A waveguide of width 4 with three bulges

x | 0 | 4 | 7 | 13 | 16 | 18 | 21 | 25 | 26 | 29
ceiling | 4 | 6 | 6 | 4 | 6 | 6 | 5 | 2 | 5 | 4
floor | 0 | 0 | 0 | 0 | 0 | 0 | 0 | 0 | 0 | 0

Two hard walls run straight between these heights, and level beyond them. Bound the eigenvalues λₙ of −∇² below the continuum.

Bounds are rounded outwards (lower ones down, upper ones up), and all levels with the potential V are rounded down. Gaps and percentages come from the printed numbers.

The continuum's edge is π²/16 = 0.6168503. A cross-section of width w costs at least V = π²/w², so the lowest level of −f″ + Vf is a lower bound. Trial states f(x) times the local transverse ground state instead see W = V + (π²(a² + ab + b²)/3 + (a − b)²/4)/w², where a and b are the floor's and ceiling's slopes. So every level of −f″ + Wf is an upper bound (Born–Huang).

x | w | a, b | Ww²
0 to 4 | 4 to 6 | 0, 1/2 | 13π²/12 + 1/16 = 10.75
4 to 7 | 6 | 0, 0 | π² = 9.870
7 to 13 | 6 to 4 | 0, −1/3 | 28π²/27 + 1/36 = 10.26
13 to 16 | 4 to 6 | 0, 2/3 | 31π²/27 + 1/9 = 11.44
16 to 18 | 6 | 0, 0 | π² = 9.870
18 to 21 | 6 to 5 | 0, −1/3 | 28π²/27 + 1/36 = 10.26
21 to 25 | 5 to 2 | 0, −3/4 | 19π²/16 + 9/64 = 11.86
25 to 26 | 2 to 5 | 0, 3 | 4π² + 9/4 = 41.73
26 to 29 | 5 to 4 | 0, −1/3 | 28π²/27 + 1/36 = 10.26

At the energy edge − κ², the solution that decays on the left starts with f′/f = κ. By Sturm, a level lies lower exactly if f has a node or ends with f′/f < −κ. In unit steps, integrate with each step's least V at κ = 0.53, and with its largest W at κ = 0.48. The integration carries unrounded values.

to x | w there | least V | f′/f | largest W | f′/f
1 | 9/2 | 0.487 | 0.448 | 0.672 | 0.515
2 | 5 | 0.395 | 0.351 | 0.531 | 0.438
3 | 11/2 | 0.326 | 0.253 | 0.430 | 0.336
4 | 6 | 0.274 | 0.151 | 0.356 | 0.228
5 | 6 | 0.274 | 0.076 | 0.274 | 0.090
6 | 6 | 0.274 | 0.012 | 0.274 | −0.025
7 | 6 | 0.274 | −0.051 | 0.274 | −0.145
8 | 17/3 | 0.274 | −0.120 | 0.320 | −0.251
9 | 16/3 | 0.307 | −0.169 | 0.361 | −0.370
10 | 5 | 0.347 | −0.190 | 0.411 | −0.548
11 | 14/3 | 0.395 | −0.163 | 0.471 | −0.996
12 | 13/3 | 0.453 | −0.060 | 0.547 | −15.7
13 | 4 | 0.526 | 0.126 | 0.641 | node
14 | 14/3 | 0.453 | 0.213 | 0.715 | –
15 | 16/3 | 0.347 | 0.185 | 0.525 | –
16 | 6 | 0.274 | 0.102 | 0.402 | –
17 | 6 | 0.274 | 0.036 | 0.274 | –
18 | 6 | 0.274 | −0.027 | 0.274 | –
19 | 17/3 | 0.274 | −0.092 | 0.320 | –
20 | 16/3 | 0.307 | −0.134 | 0.361 | –
21 | 5 | 0.347 | −0.141 | 0.411 | –
22 | 17/4 | 0.395 | −0.097 | 0.657 | –
23 | 7/2 | 0.546 | 0.110 | 0.968 | –
24 | 11/4 | 0.806 | 0.472 | 1.568 | –
25 | 2 | 1.305 | 0.892 | 2.965 | –
26 | 5 | 0.395 | 0.507 | 10.432 | –
27 | 14/3 | 0.395 | 0.377 | 0.471 | –
28 | 13/3 | 0.453 | 0.359 | 0.547 | –
29 | 4 | 0.526 | 0.402 | 0.641 | –

The first ends above −0.53 with no node, so no level is below 0.3359. The second has a node, so λ₁ ≤ 0.3865. These and finer steps give these levels, where with V only the first is a bound:

step | levels with V | with W
1 | 0.3393, 0.3649, 0.4942, 0.5737, 0.5990 | 0.3808, 0.4296, 0.5786
1/4 | 0.3498, 0.3785, 0.5162, 0.60703, 0.6168303 | 0.3686, 0.4100, 0.5544
1/32 | 0.3529, 0.3830, 0.5228, 0.61489 | 0.3654, 0.4050, 0.5476

Cutting off a lead 1.5 widths down with a Robin wall of coefficient κ leaves a tail that costs at least its threshold minus κ². So λₙ is at least the smaller of that and the cut region's n-th level, which finite elements bound by Lehmann–Goerisch. The same functions, with tails that decay at the rate κ, give upper bounds. Binding is the edge minus the upper bound.

n | κ | lower | upper | binding/edge | gap/binding
1 | 0.5041 | 0.362677 | 0.362678 | 41.2% | 0.00039%
2 | 0.4657 | 0.399870 | 0.399872 | 35.2% | 0.00092%
3 | 0.2758 | 0.540753 | 0.540755 | 12.3% | 0.0026%

Neumann cuts at x = 0 and 29 leave level 4 at or above 0.6425, so exactly three levels lie below the edge. Of the binding energies of the first three, in steps of 1/32, V gives 104%, 108% and 124%, and W gives 99%, 98% and 91%. The stepped V also has one spurious level.